Handy–Bessis bounds for the potential 0.1x³ − 0.25x² + 5x on x > 0

A particle is held in x > 0 by a hard wall, where ψ = 0. It has H = ½p² + V, with V = 0.1x³ − 0.25x² + 5x and ħ = m = 1. Bound the lowest level, E₀.

Bounds, including derived ones, are rounded outwards (lower ones down, upper ones up). Widths and widening factors come from the printed numbers.

The lowest state has no node, so μₜ = ∫xᵗψ dx are the moments of a positive measure. For a test function h, (H − E)h = R with
  R = −0.5h″ + (0.1x³ − 0.25x² + 5x − E)h.
At E = E₀, ∫Rψ dx = −σh(0), where σ = 0.5|ψ′| at x = 0. Taking h = xᵗ gives
  0.1μₜ₊₃ − 0.25μₜ₊₂ + 5μₜ₊₁ − Eμₜ − 0.5t(t − 1)μₜ₋₂ + σδₜ₀ = 0
With μ₀ = 1, in terms of E, μ₁, μ₂ and μ₃,
  σ = E − 5μ₁ + 0.25μ₂ − 0.1μ₃
  μ₄ = 10Eμ₁ − 50μ₂ + 2.5μ₃
  μ₅ = 10 + 25Eμ₁ − 125μ₂ + 10Eμ₂ − 43.75μ₃
  μ₆ = 25 + 30μ₁ − 437.5Eμ₁ + 2187.5μ₂ + 25Eμ₂ − 234.375μ₃ + 10Eμ₃

Their Hankel matrix must be positive, also when weighted by x. For instance,
  μ₂μ₄ − μ₃² = 10Eμ₁μ₂ − 50μ₂² + 2.5μ₂μ₃ − μ₃² ≥ 0
  μ₃μ₅ − μ₄² = 10μ₃ − 100E²μ₁² + 1000Eμ₁μ₂ − 25Eμ₁μ₃ − 2500μ₂² + 125μ₂μ₃ + 10Eμ₂μ₃ − 50μ₃² ≥ 0
Where that fails, some h has R > 0 and is not negative at a wall, which the integral above forbids at E₀. At E = 4.4,
  h = x³ − 3x² + 2.6x + 0.05
  h″ = 6x − 6
  R = 0.1x⁶ − 0.55x⁵ + 6.01x⁴ − 20.045x³ + 26.1875x² − 14.19x + 2.78
R is positive for x > 0, with minimum 0.084 at x ≈ 0.522. As h > 0 too, the local energy E + R/h exceeds E, and E₀ > 4.4 (Barta).
At E = 7,
  h = x⁵ − 6x⁴ + 11x³ − 3x² − 5.7x + 0.1
  h″ = 20x³ − 72x² + 66x − 6
  R = 0.1x⁸ − 0.85x⁷ + 7.6x⁶ − 40.05x⁵ + 97.18x⁴ − 100.565x³ + 28.475x² + 7.4x + 2.3
R is positive for x > 0, with minimum 0.11 at x ≈ 1.33. Here h(0) = 0.1, and h changes sign at x ≈ 0.0174 and 1.74. Kept only where h < 0, so that hR < 0, the test function is a trial state of energy below E, so E₀ < 7.
The table has the best bounds found as more moments are used, each with an exactly checked h. Diagonalization guides the search for E. The interval's width is relative to the first excitation energy, E₁ − E₀ ≈ 3.99.

moments up to | matrix size | E₀ | width | seconds
x⁴ | 3 | ≥ −0.1 | — | 0.03
x⁶ | 4 | ≥ 4.6 | — | 0.03
x⁸ | 5 | [4.7, 6.5] | 0.45 | 0.04
x¹⁰ | 6 | [5.18, 5.39] | 0.053 | 0.04
x¹² | 7 | [5.303, 5.39] | 0.022 | 0.05
x¹⁴ | 8 | [5.3293, 5.3359] | 0.0017 | 0.07
x¹⁶ | 9 | [5.3296, 5.3319] | 5.8×10⁻⁴ | 0.09
x²⁰ | 11 | [5.331184, 5.331233] | 1.2×10⁻⁵ | 0.2
x²⁴ | 13 | [5.3311972, 5.33119799] | 2.0×10⁻⁷ | 0.2

With moments up to x¹⁰: leaving out the matrix weighted by x widens the interval to [5.03, 5.39], by a factor of 1.7. Any positive factor may multiply both the measure and the test function, which changes the recursion. With moments up to x¹⁰, and factors scaled to the diagonalized state's size:

factor | E₀ | width
exp(−x) | [5.310, 5.43] | 0.030
exp(−2x) | [5.304, 5.346] | 0.011
exp(−5x) | [5.306, 5.3344] | 0.0071
exp(−0.5x²) | [5.321, 5.337] | 0.0040
exp(−x²) | [−61.1, 5.345] | 17
exp(−3x²) | ≤ 5.63 | —

With the factor exp(−0.5x²),
  R = −0.5h″ + xh′ + (0.1x³ − 0.75x² + 5x + 0.5 − E)h
  0.1μₜ₊₃ − 0.75μₜ₊₂ + 5μₜ₊₁ + [0.5(2t + 1) − E]μₜ − 0.5t(t − 1)μₜ₋₂ + σδₜ₀ = 0
At E = 5.32,
  h = x⁷ + 300x⁶ − 2300x⁵ + 6660x⁴ − 7824x³ − 10x² + 5773x + 0.2
  h′ = 7x⁶ + 1800x⁵ − 11500x⁴ + 26640x³ − 23472x² − 20x + 5773
  h″ = 42x⁵ + 9000x⁴ − 46000x³ + 79920x² − 46944x − 20
  R = 0.1x¹⁰ + 29.25x⁹ − 450x⁸ + 3893.18x⁷ − 16923.4x⁶ + 38732x⁵ − 48496.4x⁴ + 32859.95x³ − 11066.95x² + 1420.14x + 9.036
R is positive for x > 0, with minimum 0.50 at x ≈ 0.432. Also h > 0, so E₀ > 5.32.
At E = 5.34,
  h = x⁷ − 12x⁶ + 60x⁵ − 149x⁴ + 166.4x³ − 6.7x² − 109.4x + 0.005
  h′ = 7x⁶ − 72x⁵ + 300x⁴ − 596x³ + 499.2x² − 13.4x − 109.4
  h″ = 42x⁵ − 360x⁴ + 1200x³ − 1788x² + 998.4x − 13.4
  R = 0.1x¹⁰ − 1.95x⁹ + 20x⁸ − 117.74x⁷ + 414.47x⁶ − 881.87x⁵ + 1131.245x⁴ − 857.6255x³ + 366.02425x² − 79.079x + 6.6758
R is positive for x > 0, with minimum 0.012 at x ≈ 0.781. Here h(0) = 0.005, and h changes sign at x ≈ 4.57×10⁻⁵ and 2.42, so E₀ < 5.34.

moments up to | E₀ with this factor | width | seconds
x⁴ | ≥ 0.4 | — | 0.1
x⁶ | [5.07, 6.7] | 0.41 | 0.04
x⁸ | [5.12, 5.42] | 0.075 | 0.05
x¹⁰ | [5.321, 5.337] | 0.0040 | 0.07
x¹² | [5.3300, 5.3342] | 0.0011 | 0.07
x¹⁴ | [5.331181, 5.33135] | 4.2×10⁻⁵ | 0.09
x¹⁶ | [5.331181, 5.331207] | 6.5×10⁻⁶ | 0.1
x²⁰ | [5.33119774, 5.33119781] | 1.8×10⁻⁸ | 0.2

Let E* be the lowest level for V = 0.1x³ − 0.25x² + 2.5x. With test functions exp(−0.5x²) h,
  R = −0.5h″ + xh′ + (0.1x³ − 0.75x² + 2.5x + 0.5 − E)h
  0.1μₜ₊₃ − 0.75μₜ₊₂ + 2.5μₜ₊₁ + [0.5(2t + 1) − E]μₜ − 0.5t(t − 1)μₜ₋₂ + σδₜ₀ = 0
  σ = −0.5 + E − 2.5μ₁ + 0.75μ₂ − 0.1μ₃
  μ₄ = −15μ₁ + 10Eμ₁ − 25μ₂ + 7.5μ₃
  μ₅ = 10 − 112.5μ₁ + 75Eμ₁ − 212.5μ₂ + 10Eμ₂ + 31.25μ₃
At E = 3.17,
  h = x³ − 7x² + 16x + 0.02
  h′ = 3x² − 14x + 16
  h″ = 6x − 14
  R = 0.1x⁶ − 1.45x⁵ + 9.35x⁴ − 29.168x³ + 44.675x² − 29.67x + 6.9466
R is positive for x > 0, with minimum 0.027 at x ≈ 0.621. Also h > 0, so E* > 3.17.
At E = 3.33,
  h = x⁵ − 5x⁴ + 8.6x³ − 0.3x² − 15.3x + 0.01
  h′ = 5x⁴ − 20x³ + 25.8x² − 0.6x − 15.3
  h″ = 20x³ − 60x² + 51.6x − 0.6
  R = 0.1x⁸ − 1.25x⁷ + 7.11x⁶ − 16.81x⁵ + 14.345x⁴ + 2.188x³ − 8.0085x² + 2.224x + 0.2717
R is positive for x > 0, with minimum 0.013 at x ≈ 0.712. Here h(0) = 0.01, and h changes sign at x ≈ 6.54×10⁻⁴ and 2.61, so E* < 3.33.
Moments up to x²⁰ put E* in [3.29320835, 3.29320840], and E* − E₀ in [−2.03798946, −2.03798934].